Effective mass along ∇y from the ground state's density, in a body-centred orthorhombic lattice with space group Ima2

In the infinite continuum, H = −∇² + (∇²√ρ)/√ρ has ground state √ρ, where

ρ = 1 − 0.7 C₁ − 0.35 C₂ − 0.5 C₃
C₁ = sin x sin y
C₂ = cos y cos z
C₃ = cos 2x cos y sin z

The coordinates are the phases of the reciprocal basis vectors, in which ∇² = ∂x² + 1.5∂y² + 2∂z². For small k along ∇y the lowest band is φ|k|². Bound φ = m/m*, which is also a mean-field condensate's superfluid fraction at this density.

Bounds are rounded outwards (lower ones down, upper ones up). Percentages come from the printed numbers.

For periodic u, the state √ρ exp(iκ(y + u)) has energy κ²J, where J = ⟨ρ|∇(y + u)|²⟩ is a mean over the cell. The best u is exact to order κ², so φ = min J/1.5. Subdividing the cell proves 0.07 ≤ ρ ≤ 1.93, so φ ≥ 0.07. By Cauchy–Schwarz, any conserved current also gives a lower bound. A uniform one gives φ ≥ 1/⟨1/ρ⟩ ≥ 0.74, and straight streamlines (Leggett) the mean of each line's harmonic mean, φ ≥ 0.78. At fixed y, ρ averages to 1, so no u(y) improves on φ ≤ 1.

Any u has a residual r = ∇·ρ∇(y + u), and correcting it would lower J by exactly ⟨r (−∇·ρ∇)⁻¹ r⟩. Replacing ρ there by its extremes puts the minimum between J − R/0.07 and J − R/1.93, where R = ⟨r (−∇²)⁻¹ r⟩. These 15 waves are needed, with −∇²f = tf:

wave | t | mean square
f₁ = sin x cos y | 2.5 | 1/4
f₂ = sin y cos z | 3.5 | 1/4
f₃ = cos 2x sin y sin z | 7.5 | 1/8
f₄ = sin x sin z | 3 | 1/4
f₅ = sin x cos z | 3 | 1/4
f₆ = sin 2y | 6 | 1/2
f₇ = sin x cos 2y sin z | 9 | 1/8
f₈ = sin x cos 2y cos z | 9 | 1/8
f₉ = cos 2x sin 2y | 10 | 1/4
f₁₀ = sin 3x sin z | 11 | 1/4
f₁₁ = sin 2y cos 2z | 14 | 1/4
f₁₂ = sin 3x cos 2y sin z | 17 | 1/8
f₁₃ = cos 2x sin 2y sin 2z | 18 | 1/8
f₁₄ = cos 4x sin 2y | 22 | 1/4
f₁₅ = cos 4x sin 2y cos 2z | 30 | 1/8

∇y·∇C₁ = 1.5 f₁, ∇y·∇C₂ = −1.5 f₂ and ∇y·∇C₃ = −1.5 f₃. So u = 0 has r = −1.05 f₁ + 0.525 f₂ + 0.75 f₃ and R = 1.05²×(1/4)/2.5 + 0.525²×(1/4)/3.5 + 0.75²×(1/8)/7.5 ≈ 0.1393, giving −0.33 ≤ φ ≤ 0.96, which gains nothing from below. Next vary u in f₁, f₂ and f₃.

−∇·(C₁∇f₁) = (3/4) f₆ − (5/4) f₉
−∇·(C₂∇f₁) = (1/2) f₅ + 2 f₈
−∇·(C₃∇f₁) = (1/4) f₄ − (1/2) f₇ + (3/4) f₁₀ + (3/2) f₁₂
−∇·(C₁∇f₂) = f₅ − (5/2) f₈
−∇·(C₂∇f₂) = (3/4) f₆ + (7/4) f₁₁
−∇·(C₃∇f₂) = (7/4) f₁₃
−∇·(C₁∇f₃) = −f₄ + (7/4) f₇ + 2 f₁₀ − (11/4) f₁₂
−∇·(C₂∇f₃) = (11/4) f₁₃
−∇·(C₃∇f₃) = (3/8) f₆ − (7/8) f₁₁ + (11/8) f₁₄ − (15/8) f₁₅

With coefficients c₁, c₂ and c₃, J = 1.5 + 0.525 c₁ − 0.2625 c₂ − 0.1875 c₃ + 0.625 c₁² + 0.875 c₂² + 0.9375 c₃². Near its minimum, u = −0.42 f₁ + 0.15 f₂ + 0.1 f₃ has J ≈ 1.361 and
r = −0.1225 f₄ + 0.0315 f₅ − 0.162375 f₆ + 0.2275 f₇ − 0.5565 f₈ + 0.3675 f₉ − 0.0175 f₁₀ + 0.048125 f₁₁ − 0.5075 f₁₂ + 0.2275 f₁₃ + 0.06875 f₁₄ − 0.09375 f₁₅.
Then R ≈ 0.0143 (its largest parts being 30% from f₈, 24% from f₉ and 15% from f₆), so 0.77 ≤ φ ≤ 0.91. The best u has the symmetry of ∇y·∇ρ, and all such waves up to a cutoff give:

symmetrized waves in u | J/1.5 ≤ | φ ≥ | φ ≤ | width/(1 − φ) | time
8 with t ≤ 7.5 | 0.91 | 0.79 | 0.91 | 113% | 1 ms
18 with t ≤ 14 | 0.899 | 0.856 | 0.897 | 39% | 1 ms
41 with t ≤ 23.5 | 0.8950 | 0.8869 | 0.8948 | 7.5% | 2 ms
92 with t ≤ 42.5 | 0.8944 | 0.8926 | 0.8943 | 1.6% | 2 ms
205 with t ≤ 73 | 0.89413 | 0.89393 | 0.89413 | 0.19% | 7 ms
453 with t ≤ 126 | 0.894107 | 0.894083 | 0.894106 | 0.022% | 27 ms

So 1.118435 ≤ m*/m ≤ 1.118465. Second order in ρ − 1 gives 1 − 0.1393/1.5, which is provably too high, by about 12% of 1 − φ. Along ∇x, φ lies in [0.926, 0.927], so that direction is lighter. Along ∇z, φ lies in [0.971, 0.972], so that direction is lighter.

Changing the modulation gives:

ρ | second order | certified φ
1 − 0.35 C₁ − 0.175 C₂ − 0.25 C₃ | 0.977 | [0.976, 0.977]
1 − 0.35 C₂ − 0.5 C₃ | 0.981 | [0.980, 0.981]
1 − 0.7 C₁ − 0.5 C₃ | 0.920 | [0.910, 0.911]
1 − 0.7 C₁ − 0.35 C₂ | 0.913 | [0.904, 0.905]